Casimir bounds for Cr₅Ni₄ as a 9-site fragment of the face-centred cubic lattice

Sites 1, 2, 4, 6 are Ni²⁺ (s = 1); sites 3, 5, 7, 8, 9 are Cr³⁺ (s = 3/2). H = Σ J Sᵢ·Sⱼ over 14 bonds (model values, cm⁻¹):
J = 12 on 1–5, 1–7, 2–3, 2–5, 3–6, 4–7
J = 10 on 3–5, 3–8, 5–7, 5–8, 5–9, 7–9
J = −4 on 1–4, 2–6
Bound E₀, the lowest of its 82,944 energies, by splitting H into solvable pieces.

Bounds are rounded outwards (lower ones down, upper ones up). Gaps, the slack and its shares come from the printed numbers.

If H is a sum of pieces, E₀ is at least the sum of their lowest eigenvalues. S(A) sums the spins on the sites A, so S(A)² = Σ s(s+1) + 2Σ Sᵢ·Sⱼ. Two such spins of sizes a and b, coupled to c (written a ⊗ b → c), have S(A)·S(B) = [c(c+1) − a(a+1) − b(b+1)]/2. Images are under (1 2)(3 7)(4 6)(8 9).

Minimizing each bond, E₀ ≥ −2×4×1×1 − 6×12×1×(3/2 + 1) − 6×10×(3/2)×(3/2 + 1) = −413. That would need S₅·S(1,2,3,7,8,9) = −2×2.5 − 4×3.75 = −20, below its minimum −13.5.

A star is a site with some of its neighbours. A linear program shares the couplings among stars:
  10 S₅·S(1,2,3,7,8,9) ≥ −10×(3/2)×(8 + 1) = −135
  10 S₃·S(2,6,8) ≥ −10×(3/2)×(7/2 + 1) = −67.5; likewise S₇·S(1,4,9)
  2 S₁·S(5,7) ≥ −2×1×(3 + 1) = −8; likewise S₂·S(3,5)
  −4 S₁·S₄ ≥ −4×1×1 = −4; likewise S₂·S₆
  2 S₃·S₆ ≥ −2×1×(3/2 + 1) = −5; likewise S₄·S₇
Pairs in several pieces get their full J: 10 + 2 = 12 on 1–5, 1–7, 3–6 (and pairs equivalent by symmetry). So E₀ ≥ −135 − 2×67.5 − 2×8 − 2×4 − 2×5 = −304. No weights do better: ⟨Sᵢ·Sⱼ⟩ = 1 on 1–4, 2–6; −2 on 1–5, 1–7, 2–3, 2–5; −2.25 on 3–5, 3–8, 5–7, 7–9; −2.5 on 3–6, 4–7, 5–8, 5–9 obeys all such inequalities at this energy. But it makes S(3,5,8)² = 11.25 + 2×(−2×2.25 − 2.5) = −2.75, below its minimum 0.75.

Adding triangles:
  12 S₁·S(5,7) ≥ −12×1×(3 + 1) = −48; likewise S₂·S(3,5)
  5 S(3,5,8)² ≥ 5×(1/2)×(3/2) = 3.75; likewise S(5,7,9)²
  −4 S₁·S₄ ≥ −4×1×1 = −4; likewise S₂·S₆
  12 S₃·S₆ ≥ −12×1×(3/2 + 1) = −30; likewise S₄·S₇
Subtract the squares' s(s+1) terms, 30×3.75 = 112.5. So E₀ ≥ −2×48 + 2×3.75 − 2×4 − 2×30 − 112.5 = −269. Bicliques such as S(1,7)·S(4,5) gain nothing.

S(A)², S(B)² and S(A)·S(B) commute, so mixed pieces are solvable too, bonded or not:
  (47/5) S₃·S(2,5,6,8) + (47/20) S(2,5,6,8)² is least at 3/2 ⊗ 3 → 3/2: (47/5)×(−6) + (47/20)×12 = −141/5 [2 images]
  (59/20) S₅·S(1,2,8,9) ≥ −(59/20)×(3/2)×(5 + 1) = −531/20
  (3/5) S(1,9)·S(4,7) − (141/40) S(1,9)² + (13/10) S(4,7)² is least at 5/2 ⊗ 1/2 → 2: (3/5)×(−7/4) − (141/40)×(35/4) + (13/10)×(3/4) = −4947/160 [2 images]
  −(47/10) S₄·S(1,5,9) + (47/40) S(1,5,9)² is least at 1 ⊗ 2 → 3: −(47/10)×2 + (47/40)×6 = −47/20 [2 images]
  2 S₁·S(5,7) + (3/10) S(5,7)² is least at 1 ⊗ 3 → 2: 2×(−4) + (3/10)×12 = −22/5 [2 images]
  −(23/5) S₁·S₄ ≥ −(23/5)×1×1 = −23/5; likewise S₂·S₆
  −(3/5) S₄·S₉ ≥ −(3/5)×1×(3/2) = −9/10; likewise S₆·S₈
Pairs in several pieces get their full J: 47/10 + 3/5 − 23/5 − 47/10 = −4 on 1–4; 47/10 + 59/20 + 47/20 + 2 = 12 on 1–5; 47/5 + 2 + 3/5 = 12 on 1–7; 47/10 + 47/20 − 141/20 = 0 on 1–9; 47/5 + 3/5 = 10 on 3–5, 3–8; 47/5 + 13/5 = 12 on 3–6; 47/10 − 47/10 = 0 on 4–5; 47/10 + 3/5 − 3/5 − 47/10 = 0 on 4–9; 47/10 + 59/20 + 47/20 = 10 on 5–8 (and pairs equivalent by symmetry). Subtract the squares' s(s+1) terms, (217/20)×(15/4) + (73/10)×2 = 4423/80. So E₀ ≥ −2×141/5 − 531/20 − 2×4947/160 − 2×47/20 − 2×22/5 − 2×23/5 − 2×9/10 − 4423/80 = −8983/40.

Any state's mean energy bounds E₀ from above. A collinear state with 3, 5, 7 down frustrates 3–5, 5–7 and gives −4×22.5 − 6×18 − 2×4 + 2×22.5 = −161. In a coupled state Sᵢ acts as gᵢS(A) (projection theorem), with g = 1 at first. Joining A to B adds the energy K times the product S(A)·S(B), where K = Σ J gᵢgⱼ over the bonds between them:
  Align S(1,4,9) to 7/2: g = 2/7 for s = 1 and 3/7 for s = 3/2, inner bonds −4×1 = −4.
  Align S(2,6,8) to 7/2: g = 2/7 for s = 1 and 3/7 for s = 3/2, inner bonds −4×1 = −4.
  S(1,4,9) with S₇, 7/2 ⊗ 3/2 → 2: product (6 − 15.75 − 3.75)/2 = −6.75, K = 2×12×(2/7) + 10×(3/7) = 78/7, energy −1053/14; g scales by (15.75 − 6.75)/6 = 3/2 and −1/2.
  S(2,6,8) with S₃, 7/2 ⊗ 3/2 → 2: product (6 − 15.75 − 3.75)/2 = −6.75, K = 2×12×(2/7) + 10×(3/7) = 78/7, energy −1053/14; g scales by (15.75 − 6.75)/6 = 3/2 and −1/2.
  S(1,4,7,9) with S(2,3,6,8), 2 ⊗ 2 → 4: product (20 − 6 − 6)/2 = 4, K = 0, energy 0; g scales by 1/2 and 1/2.
  S(1,2,3,4,6,7,8,9) with S₅, 4 ⊗ 3/2 → 5/2: product (8.75 − 20 − 3.75)/2 = −7.5, K = 2×12×(3/14) + 2×10×(−1/4) + 2×10×(9/28) = 46/7, energy −345/7.
So E₀ ≤ −2×4 − 2×1053/14 − 345/7 = −1454/7, with S = 5/2.

method | certified E₀ | relative gap to −215.14
14 bonds | ≥ −413.00 | 92%
+ 91 stars | ≥ −304.00 | 41%
+ 6 triangles | ≥ −269.00 | 25%
+ 4 bicliques | ≥ −269.00 | 25%
13 pieces as above | ≥ −224.58 | 4.4%
best mixed pieces found (0.5 s) | ≥ −222.85 | 3.6%
SDP, ⟨O†O⟩ ≥ 0 for O linear in the spins (20 moments, <0.1 s) | ≥ −288.26 | 34%
SDP, O quadratic (366 moments, 0.3 s) | ≥ −216.66 | 0.71%
collinear | ≤ −161.00 | 25%
coupled | ≤ −207.71 | 3.5%
matrix-product state (61 multiplets kept, S = 5/2, 1 s) | ≤ −215.14 | 0

Uncertified ⟨Sᵢ·Sⱼ⟩, averaged over images, in the matrix-product state (coupled state in brackets): 0.89 (1.00) on 1–4, −1.65 (−1.61) on 1–5, −1.78 (−1.93) on 1–7, 1.39 (1.88) on 3–5, −2.21 (−1.93) on 3–6, −2.49 (−2.89) on 3–8, −2.54 (−2.41) on 5–8. The last split's slack, −215.14 + 224.575 = 9.435, divides among its pieces by how far their means in that state (from unrounded correlations) exceed their minima:
piece | mean | minimum | share with images
9.4 S₃·S(2,5,6,8) + 2.35 S(2,5,6,8)² | −26.94 | −28.2 | 27%
2.95 S₅·S(1,2,8,9) | −24.72 | −26.55 | 19%
−4.7 S₄·S(1,5,9) + 1.175 S(1,5,9)² | −1.67 | −2.35 | 14%
2 S₁·S(5,7) + 0.3 S(5,7)² | −3.77 | −4.4 | 13%
0.6 S(1,9)·S(4,7) − 3.525 S(1,9)² + 1.3 S(4,7)² | −30.33 | −4947/160 | 12%
−4.6 S₁·S₄ | −4.08 | −4.6 | 11%
−0.6 S₄·S₉ | −0.78 | −0.9 | 3%
Rounding makes the shares total 99%.